Cutting a 12-site piece of the triangular lattice into fragments: lower bounds in the Hubbard model

The sites, with one orbital each, lie on a triangular grid:

   1
 2   3   4   5   6
       7   8   9  10
11  12

The 18 nearest-neighbour bonds are 1–2–3–4–5–6, 7–8–9–10, 11–12, 1–3, 3–7, 4–7, 4–8, 5–8, 5–9, 6–9, 6–10 and 7–12. The Hamiltonian is H = −t Σ hᵢⱼ + U Σ nᵢ↑nᵢ↓, where hᵢⱼ = Σσ (c†ᵢσ cⱼσ + h.c.) hops along a bond. Here t = −1 and U = 2, so energies are in units of |t|.

We bound E₀, the lowest energy of this finite lattice model with six electrons, using interacting pieces of at most five sites.

Bounds are rounded outwards (lower ones down, upper ones up, after a tiny safety margin that can shift even round values), unless marked “about”. Gaps and percentages come from the printed numbers.

From above, the best determinant found, which breaks spin symmetry with |n↑ − n↓| up to 0.55, gives −9.363 and a Lanczos vector of spin 0 over 48,400 determinants gives E₀ ≤ −9.635, with a hopping energy of −10.2. For a lower bound, put xᵢ = nᵢ − 1 and qᵢ = xᵢ²/2. Since Σxᵢ = −6, the on-site terms equal 2Σqᵢ − 6, and any multiple μ(Σxᵢ + 6) can be subtracted. If H is cut into pieces, E₀ is at least the sum of their lowest eigenvalues, each taken over all electron numbers N and spins S (Anderson's bound).

Start with the bonds. Each term is shared equally among those of the 18 pieces that contain it. Here μ = −3.6, which leaves a constant of 15.6. Like pieces share a row.

piece | how many | N, S | energy ≥
h₁₂ + q₁ + q₂ + 1.8(x₁ + x₂) | 1 | 0, 0 | −2.601
h₁₃ + q₁ + 0.5q₃ + 1.8x₁ + 0.9x₃ | 4 | 1, 1/2 | −2.027
h₃₄ + 0.5(q₃ + q₄) + 0.9(x₃ + x₄) | 9 | 2, 0 | −1.766
h₅₆ + 0.5q₅ + (2/3)q₆ + 0.9x₅ + 1.2x₆ | 2 | 1, 1/2 | −1.765
h₆,₁₀ + (2/3)q₆ + q₁₀ + 1.2x₆ + 1.8x₁₀ | 1 | 0, 0 | −2.167
h₁₁,₁₂ + 2q₁₁ + q₁₂ + 3.6x₁₁ + 1.8x₁₂ | 1 | 0, 0 | −3.901

So E₀ ≥ 15.6 − 2.601 − 4×2.027 − 9×1.766 − 2×1.765 − 2.167 − 3.901 = −20.601. The pieces' ground states disagree: ⟨q₆⟩ is 0.277 in {5, 6} but 0.500 in {6, 10} (the symmetry-averaged trial state has 0.262). Moving a little of a term to the piece where it contributes the higher energy raises the sum.

The next table tunes the shares, then adds a free-electron piece that spans the whole graph (its minimum is −Σ|one-electron levels|), and then lets overlapping pieces trade terms Sᵢ·Sⱼ, xᵢxⱼ and longer hops that cancel in the sum. Each entry has its own tuned μ. A piece that lies inside a larger one is dropped.

pieces | how many | sites in each | equal | tuned | free piece | trades | gap/hopping energy | seconds
bonds | 18 | 2 | −20.497 | −19.376 | −10.765 | −10.765 | 11% | 2.3
stars (a site and its neighbours) | 7 | 3–5 | −11.814 | −10.675 | −10.337 | −10.113 | 4.7% | 5.0
connected triples | 29 | 3 | −16.801 | −11.271 | −10.658 | −10.503 | 8.5% | 5.9
connected sets of four | 49 | 4 | −16.042 | −10.915 | −10.488 | −10.283 | 6.4% | 37

For the stars, the three steps remove 52%, 16% and 10% of the equal shares' gap. Without the free piece, the tuned bonds and connected triples do worse than simply dropping U, which gives about −10.98.

Here is a whole certificate on the stars, with the shares from the column “free piece” rounded. Here μ = −2.08, which leaves a constant of 6.48. A piece's slack is its mean in the trial state less its bound.

piece | copies | N, S | energy ≥ | slack
0.29h₁₂ + 0.32(h₁₃ + h₂₃) + 0.15h₃₄ + 0.13h₃₇ + 0.07h₄₇ + 2(q₁ + q₂) + 0.96q₃ + 0.08q₄ + 0.04q₇ + 1.37(x₁ + x₂) + 0.66x₃ + 0.11x₄ + 0.07x₇ | 1 | 2, 0 | −1.239 | 0.143
0.29h₃₄ + 0.2(h₃₇ + h₄₈) + 0.23h₄₅ + 0.24h₄₇ + 0.11h₅₈ + 0.12h₇₈ + 0.8q₃ + 1.42q₄ + 0.38q₅ + 0.44q₇ + 0.51q₈ + 0.5x₃ + 0.85x₄ + 0.26x₅ + 0.33x₇ + 0.35x₈ | 1 | 3, 1/2 | −0.958 | 0.106
0.06h₃₄ + 0.11h₃₇ + 0.07h₄₇ + 0.03h₄₈ + 0.08h₇₈ + 0.16h₇,₁₂ + 0.24q₃ + 0.1q₄ + 0.82q₇ + 0.21q₈ + 0.49q₁₂ + 0.1x₃ + 0.07(x₄ + x₈) + 0.37x₇ + 0.26x₁₂ | 1 | 4, 0 | −0.328 | 0.077
0.11h₄₅ + 0.07h₄₈ + 0.12(h₅₆ + h₅₈ + h₅₉) + 0.06h₆₉ + 0.09h₈₉ + 0.31q₄ + 0.58q₅ + 0.33(q₆ + q₈) + 0.39q₉ + 0.19x₄ + 0.36x₅ + 0.21(x₆ + x₈) + 0.24x₉ | 1 | 3, 1/2 | −0.467 | 0.043
0.02(h₄₅ + h₄₇) + 0.04(h₄₈ + h₅₈ + h₇₈) + 0.03h₅₉ + 0.06h₈₉ + 0.09q₄ + 0.06q₅ + 0.07q₇ + 0.35q₈ + 0.2q₉ + 0.06x₄ + 0.05x₅ + 0.04x₇ + 0.2x₈ + 0.12x₉ | 1 | 3, 1/2 | −0.169 | 0.024
0.41h₅₆ + 0.13h₅₈ + 0.34h₅₉ + 0.55h₆₉ + 0.58h₆,₁₀ + 0.3h₈₉ + 0.56h₉,₁₀ + 0.98q₅ + 1.67q₆ + 0.6q₈ + 1.41q₉ + 2q₁₀ + 0.67x₅ + 1.31x₆ + 0.35x₈ + 1.11x₉ + 1.61x₁₀ | 1 | 3, 1/2 | −2.322 | 0.102
0.26h₇,₁₂ + 0.42h₁₁,₁₂ + 0.63q₇ + 2q₁₁ + 1.51q₁₂ + 0.36x₇ + 1.43x₁₁ + 1.06x₁₂ | 1 | 1, 1/2 | −1.001 | 0.049
0.71h₁₂ + 0.68(h₁₃ + h₂₃) + 0.5h₃₄ + 0.56h₃₇ + 0.64h₄₅ + 0.6(h₄₇ + h₅₈) + 0.66h₄₈ + 0.47h₅₆ + 0.51h₅₉ + 0.39h₆₉ + 0.42h₆,₁₀ + 0.76h₇₈ + 0.58(h₇,₁₂ + h₁₁,₁₂) + 0.55h₈₉ + 0.44h₉,₁₀ + 0.71(x₁ + x₂) + 0.82x₃ + 0.8x₄ + 0.74x₅ + 0.56x₆ + 0.91x₇ + 0.9x₈ + 0.61x₉ + 0.47x₁₀ + 0.65x₁₁ + 0.76x₁₂ | 1 | free | −10.357 | 0.180

So E₀ ≥ 6.48 − 1.239 − 0.958 − 0.328 − 0.467 − 0.169 − 2.322 − 1.001 − 10.357 = −10.361. The slacks add up to 0.724, which is this certificate's gap up to rounding, and 25% of that lies in the free piece. The best entry in the table of all the cuts gives −10.113 ≤ E₀ ≤ −9.635.